Anticommutation bounds for the Γ model on an 11-site fragment of the honeycomb lattice

With Pauli matrices X, Y, Z on 11 sites, H is the sum of
YᵢZⱼ + ZᵢYⱼ on i–j = 3–4, 5–8, 6–9
XᵢZⱼ + ZᵢXⱼ on i–j = 1–2, 3–5, 4–6, 8–9, 10–11
XᵢYⱼ + YᵢXⱼ on i–j = 1–4, 6–7, 9–10
Bound its lowest eigenvalue E₀.

Bounds, including those on the stars' eigenvalues, are rounded outwards (lower ones down, upper ones up). Percentages come from the printed bounds.

The 22 terms alone give E₀ ≥ −22×1 = −22. If strings P anticommute in pairs, (Σ cP)² = Σ c². Split H into such groups, and add up their minima:
  Y₃Z₄ + Z₃X₅ ≥ −√2
  Z₃Y₄ + X₃Z₅ ≥ −√2
  Y₅Z₈ + X₈Z₉ ≥ −√2
  Z₅Y₈ + Z₈X₉ ≥ −√2
  Y₆Z₉ + X₄Z₆ + X₆Y₇ ≥ −√3
  Z₆Y₉ + Z₄X₆ + Y₆X₇ ≥ −√3
  X₁Z₂ + Y₁X₄ ≥ −√2
  Z₁X₂ + X₁Y₄ ≥ −√2
  X₁₀Z₁₁ + X₉Y₁₀ ≥ −√2
  Z₁₀X₁₁ + Y₉X₁₀ ≥ −√2
So E₀ ≥ −8×√2 − 2×√3 ≥ −14.778.

Halving some terms between two groups does better:
  0.5Y₃Z₄ + 0.5X₃Z₅ ≥ −√0.5
  0.5Y₃Z₄ + 0.5X₄Z₆ + 0.5X₁Y₄ ≥ −√0.75
  0.5Z₃Y₄ + 0.5X₃Z₅ ≥ −√0.5
  0.5Z₃Y₄ + 0.5Z₄X₆ + 0.5Y₁X₄ ≥ −√0.75
  Y₅Z₈ + Z₃X₅ ≥ −√2
  0.5Z₅Y₈ + 0.5X₈Z₉ ≥ −√0.5
  0.5Z₅Y₈ + 0.5Z₈X₉ ≥ −√0.5
  0.5Y₆Z₉ + 0.5X₄Z₆ + X₆Y₇ ≥ −√1.5
  0.5Y₆Z₉ + 0.5Z₈X₉ + 0.5Y₉X₁₀ ≥ −√0.75
  0.5Z₆Y₉ + 0.5Z₄X₆ + Y₆X₇ ≥ −√1.5
  0.5Z₆Y₉ + 0.5X₈Z₉ + 0.5X₉Y₁₀ ≥ −√0.75
  X₁Z₂ + 0.5Y₁X₄ ≥ −√1.25
  Z₁X₂ + 0.5X₁Y₄ ≥ −√1.25
  X₁₀Z₁₁ + 0.5X₉Y₁₀ ≥ −√1.25
  Z₁₀X₁₁ + 0.5Y₉X₁₀ ≥ −√1.25
So E₀ ≥ −4×√0.5 − 4×√0.75 − √2 − 2×√1.5 − 4×√1.25 ≥ −14.629.

Or split H into stars, each with half of each of one site's bonds. Their lowest eigenvalues are at least −1.367 for {1,3,5,8,10}, −1 for {2,7,11} and −1.708 for {4,6,9}, so E₀ ≥ −14.959.

From above, take a stabilizer state with Z₃Y₄ = X₁Z₂ = Z₁X₂ = Z₃X₅ = X₈Z₉ = Z₈X₉ = X₁₀Z₁₁ = Z₁₀X₁₁ = X₆Y₇ = Y₆X₇ = −1. The other 12 terms average 0, as each anticommutes with one of these (Y₃Z₄ with Z₃X₅, Y₅Z₈ with Z₃X₅, Z₅Y₈ with Z₃X₅, Y₆Z₉ with Z₈X₉, Z₆Y₉ with X₈Z₉, X₃Z₅ with Z₃Y₄, X₄Z₆ with Z₃Y₄, Z₄X₆ with Z₃Y₄, …). So E₀ ≤ −10×1 = −10.

A Lanczos vector on 2048 states certifies E₀ ≤ −13.00981. Relative to that upper bound, the groups are 12% off, the stars 15% and the stabilizer state 23%. A moment bound minimizes ⟨H⟩ requiring only ⟨O†O⟩ ≥ 0, for O in the span of 1 and:
  the 33 single Paulis (165 moments after symmetry): no gain over −22
  the 22 terms, knowing only which anticommute (Lovász): E₀ ≥ −14.542, 12% off
  the terms, with their true products (211 moments): E₀ ≥ −14.542, 12% off
  + all strings on a site or bond (1026 moments, 0.4 s): E₀ ≥ −13.461, 3.5% off
  + products of touching terms (1792 moments, 2 s): E₀ ≥ −13.242, 1.8% off

Uncertified means of each type of term:
term | Lovász | last relaxation | a ground state
YZ | −0.630 | −0.555 | −0.543
ZY | −0.630 | −0.563 | −0.544
XZ | −0.719 | −0.679 | −0.672
ZX | −0.719 | −0.662 | −0.666
XY | −0.594 | −0.542 | −0.522
YX | −0.594 | −0.519 | −0.497